A correlation in the lattice gas on the square–octagon lattice with two types of bond

The infinite square–octagon lattice has sites A, B, C and D in each cell (x,y). With a bare letter meaning cell 0, the bonds of type 1 are the translates of A–B, A–C, B–D and C–D; those of type 2 are the translates of A–D(0,−1) and B–C(−1,0). Each site holds n = 0 or 1 particles. The Boltzmann weight has a factor (1/10)^(nᵢnⱼ) for each bond of type 1, (5/3)^(nᵢnⱼ) for each bond of type 2 and 2^nᵢ for each site. Bound ⟨nᵢnⱼ⟩ on sites B and D(0,−1), averaged over the lattice's symmetries, in any periodic Gibbs state.

Bounds are rounded outwards (lower ones down, upper ones up), and the gaps between them come from the printed numbers.

Averaging over lattice symmetries keeps a state Gibbs. In a Gibbs state any finite set of free sites has Boltzmann probabilities given its boundary (the Dobrushin–Lanford–Ruelle equations), but the boundary's distribution is unknown. So any quantity's average lies between its least and greatest conditional mean, and terms that average to zero by symmetry may be added to it first. The tables give these conditional means, with one boundary state for each distinct row of means, and in each ⟨X⟩ is the wanted average.

Let site 0 = A be free, with the boundary 1 = B, 2 = C, 3 = D(0,−1). Take X = (n₁n₃ + n₂n₃)/2, Y = n₀ and V = n₃. By symmetry ⟨Y⟩ = ⟨V⟩.
boundary | odds 0:1 | X | Y | V | X + (8/13)(Y − V)
000 | 1:2 | 0 | 2/3 | 0 | 16/39
001 | 3:10 | 0 | 10/13 | 1 | −0.142
010 | 5:1 | 0 | 1/6 | 0 | 0.103
011 | 3:1 | 1/2 | 1/4 | 1 | 0.038
110 | 50:1 | 0 | 1/51 | 0 | 0.012
111 | 30:1 | 1 | 1/31 | 1 | 0.404
X is least at 000, 001 and two other rows, so ⟨X⟩ ≥ 0. X + (8/13)(Y − V) is greatest at 000, so ⟨X⟩ ≤ 16/39.

Let sites 0 = A and 1 = B be free, with the boundary 2 = C, 3 = D(0,−1), 4 = D, 5 = C(−1,0). Take X = (n₀n₅ + n₁n₃)/2, Y = (n₀ + n₁)/2, V = (n₃ + n₅)/2 and W = (n₂ + n₃ + n₄ + n₅)/4. By symmetry ⟨Y⟩ = ⟨V⟩ and ⟨Y⟩ = ⟨W⟩.
boundary | odds 00:01:10:11 | X | Y | V | W | X + (5/7)(Y − V) − (37/56)(Y − W) | X + (5/9)(Y − V) − (1/28)(Y − W)
0000 | 5:10:10:2 | 0 | 4/9 | 0 | 0 | 0.024 | 0.231
0001 | 3:10:6:2 | 4/21 | 10/21 | 1/2 | 1/4 | 0.024 | 0.169
0010 | 25:5:50:1 | 0 | 19/54 | 0 | 1/4 | 0.184 | 0.192
0011 | 15:5:30:1 | 31/102 | 37/102 | 1/2 | 1/2 | 0.297 | 427/1836
0101 | 9:30:30:10 | 40/79 | 40/79 | 1 | 1/2 | 0.150 | 0.232
0110 | 15:3:50:1 | 2/69 | 55/138 | 1/2 | 1/2 | 13/552 | −0.024
0111 | 9:3:30:1 | 35/86 | 35/86 | 1 | 3/4 | 0.210 | 0.090
1010 | 250:50:50:1 | 0 | 17/117 | 0 | 1/2 | 0.338 | 0.093
1011 | 150:50:30:1 | 31/462 | 41/231 | 1/2 | 3/4 | 0.215 | −0.092
1111 | 90:30:30:1 | 31/151 | 31/151 | 1 | 1 | 0.163 | −0.208
X + (5/7)(Y − V) − (37/56)(Y − W) is least at 0110, so ⟨X⟩ ≥ 13/552. X + (5/9)(Y − V) − (1/28)(Y − W) is greatest at 0011, so ⟨X⟩ ≤ 427/1836.

Let sites 0 = A, 1 = B and 2 = C be free, with the boundary 3 = D(0,−1), 4 = D, 5 = C(−1,0), 6 = B(1,0). Take X = (n₀n₅ + n₀n₆)/2, Y = (n₁ + n₂)/2, V = (n₅ + n₆)/2 and W = (n₄n₅ + n₄n₆)/2. By symmetry ⟨Y⟩ = ⟨V⟩ and ⟨X⟩ = ⟨W⟩.
boundary | X | Y | V | W | X + (1/2)(Y − V) + (5/28)(X − W) | X + (15/38)(Y − V) + (12/41)(X − W)
0000 | 0 | 6/11 | 0 | 0 | 0.273 | 0.215
0001 | 8/81 | 50/81 | 1/2 | 0 | 0.175 | 0.174
0011 | 32/201 | 46/67 | 1 | 0 | 0.031 | 0.082
0100 | 0 | 13/163 | 0 | 0 | 0.040 | 0.031
0101 | 0.284 | 97/927 | 1/2 | 1/2 | 0.048 | 0.065
0111 | 961/1761 | 77/587 | 1 | 1 | 124/4109 | 0.070
1000 | 0 | 34/69 | 0 | 0 | 0.246 | 0.195
1001 | 8/55 | 94/165 | 1/2 | 0 | 0.206 | 0.216
1011 | 160/667 | 430/667 | 1 | 0 | 0.105 | 0.170
1100 | 0 | 77/1227 | 0 | 0 | 0.031 | 0.025
1101 | 0.3435 | 0.0830 | 1/2 | 1/2 | 0.107 | 0.133
1111 | 0.66690 | 0.10479 | 1 | 1 | 0.160 | 0.21603
X + (1/2)(Y − V) + (5/28)(X − W) is least at 0111, so ⟨X⟩ ≥ 124/4109. X + (15/38)(Y − V) + (12/41)(X − W) is greatest at 1111, so ⟨X⟩ ≤ 0.2161.

Using every such identity gives a linear program for the boundary states' probabilities. Each row below adds one set of free sites, which replaces any that it contains. Gaps are relative to |⟨nᵢnⱼ⟩|, which is 0.139 at the last row's midpoint.
region added | unknowns | ⟨nᵢnⱼ⟩ ≥ | ⟨nᵢnⱼ⟩ ≤ | gap | time
each single site | 6 | 0.000 | 0.408 | 294% | <0.01 s
D(0,−1), A | 7 | 0.008 | 0.279 | 195% | <0.01 s
A, B | 17 | 0.027 | 0.217 | 137% | 0.01 s
A, B, C | 19 | 0.102 | 0.164 | 45% | 0.01 s
B(0,−1), D(0,−1), A | 44 | 0.107 | 0.158 | 37% | 0.03 s
A, B, C, D | 38 | 0.107 | 0.158 | 37% | 0.02 s
A, B, C, D, A(0,1) | 20 | 0.115 | 0.150 | 25% | 0.01 s
D(0,−1), A, B, C, D, A(0,1) | 24 | 0.115 | 0.149 | 24% | 0.02 s
A, B, C, D, A(0,1), B(0,1), C(0,1) | 64 | 0.132 | 0.144 | 8.6% | 0.08 s
A, B, C, D, A(0,1), B(0,1), C(0,1), D(0,1) | 48 | 0.1358 | 0.1413 | 4.0% | 0.07 s

In row 9, the range is [0.050, 0.304] from one region and its own symmetries alone, [0.126, 0.149] with identities between single sites and [0.132, 0.144] with those between pairs. The largest shifts, in total variation, that each neighbour alone can cause in a site's distribution sum to as much as 2×27/52 + 4/39 ≈ 1.14, so Dobrushin's criterion does not apply. With the weight (1/10)^(nᵢnⱼ) changed to w^(nᵢnⱼ), row 9 gives [0.120, 0.134] at w = 1/20, [0.152, 0.161] at w = 1/6 and [0.181, 0.189] at w = 1/4.